Two-mode Dicke model of 10 qubits with a diamagnetic term and a direct dipole coupling

N = 10 qubits with Pauli matrices X, Y, Z couple to two untruncated modes through q = a + a†, q′ = b + b† and y = ΣXᵢ/√N. In units of a's quantum,
H = a†a + 2.25b†b + 0.5ΣZᵢ + 0.1q² + 0.5qy + 0.3q′y + 0.25y².
Enclose the ground energy E over all spin sectors, and ⟨q²⟩.

Bounds are rounded outwards (lower ones down, upper ones up), and product states' energies are rounded up. Gaps come from the printed numbers.

With |A|² = A†A, a†a = |a − a†|²/4 + q²/4 − 1/2, so the commuting coordinates x = (q, q′, y) have the potential xᵀKx/4, with K = [1.4, 0, 1; 0, 2.25, 0.6; 1, 0.6, 1]. The qubits' splitting is Δ = 1. If their total spin were an oscillator (Holstein–Primakoff), the squared frequencies would be the eigenvalues of diag(1, 2.25, 1)(K + diag(0, 0, 1)), so z³ − 8.4625z² + 18.2025z − 7.9785 = 0 and z ≈ 0.588, 2.55, 5.33. The unrounded roots estimate E as (Σ√z − 4.25)/2 − 5 ≈ −4.78953. A product state with ⟨X⟩ = 0, and each mode in its best Gaussian state, gives E ≤ −4.65839. Ritz's method on 19470 permutation-symmetric states about it gives E ≤ −4.78941, a gain of C ≈ 0.131.

From below, subtract |A|²/4 for one operator A on each mode and each qubit, as if the ground state were a Gaussian in x.
For a: A = (a − a†) + 1.107q − 0.021q′ + 0.422y. Its commutator leaves (1.107 − 1)/2 = 0.0535.
For b: A = 1.5(b − b†) − 0.032q + 1.49q′ + 0.26y. Its commutator leaves (2.235 − 2.25)/2 = −0.0075.
For a qubit: A = −icY + 0.973(X − y/√10) + (0.415q + 0.17q′ + 1.304y)/√10. Its own X has the weight 0.973 + (1.304 − 0.973)/10 = 1.0061, so c = 1/1.0061 ≈ 0.993937 makes the commutator supply 0.5Z. In the sum over the group, Σ(X − y/√N)² = N − y² and its cross terms cancel, so the group costs 10(c² + 0.973²)/4 ≤ 4.8366.
Let W's rows be the linear forms in x that end each A. What is left of K is
K + diag(0, 0, 0.973²) − WᵀW = [0.001302, 0.000377, 0.000006; 0.000377, 0.000559, −0.000218; 0.000006, −0.000218, 0.000629].
That is positive semidefinite, with the nonzero pivots 0.0013, 4.5e-4, 5.2e-4, so E ≥ 0.0535 − 0.0075 − 4.8366 = −4.7906.

With more digits, and with parts of W left out:
restriction | lower bound | gap/C | time
no x in the modes' A (adiabatic) | −6.416 | 12 | 10 ms
W diagonal | −5.521 | 5.6 | 10 ms
no q or q′ in the qubits' A | −4.878 | 0.68 | 10 ms
no y in the modes' A | −4.878 | 0.68 | 10 ms
no restriction | −4.78994 | 0.0040 | 10 ms
The oscillator estimate lies inside the enclosure.

Re-optimized squares give H + 0.05q² ≥ −4.74089 and H − 0.01q² ≥ −4.8004. Subtracting E ≤ −4.78941 and dividing shows 0.9704 ≤ ⟨q²⟩ ≤ 1.099 in the ground state, where a's vacuum has 1.

With one thing changed, and C taken afresh in each row:
change | product state's ⟨X⟩ | its energy | oscillator estimate | E | gap/C
mode–qubit couplings × 0.25 | 0 | −4.65839 | −4.70601 | [−4.70418, −4.70399] | 0.0042
× 0.5 | 0 | −4.65839 | −4.72068 | [−4.71923, −4.71901] | 0.0036
× 0.75 | 0 | −4.65839 | −4.74710 | [−4.74635, −4.74605] | 0.0034
× 1.5 | 0.349 | −4.668 | −5.039 | [−5.022, −5.003] | 0.057
× 2 | 0.923 | −7.113 | unstable | [−7.319, −7.164] | 3.0
each N × 4 | 0 | −19.65839 | −19.78953 | [−19.78964, −19.78950] | 0.0011
each N × 20 | 0 | −99.658392 | −99.789534 | [−99.789555, −99.789527] | 2.1e-4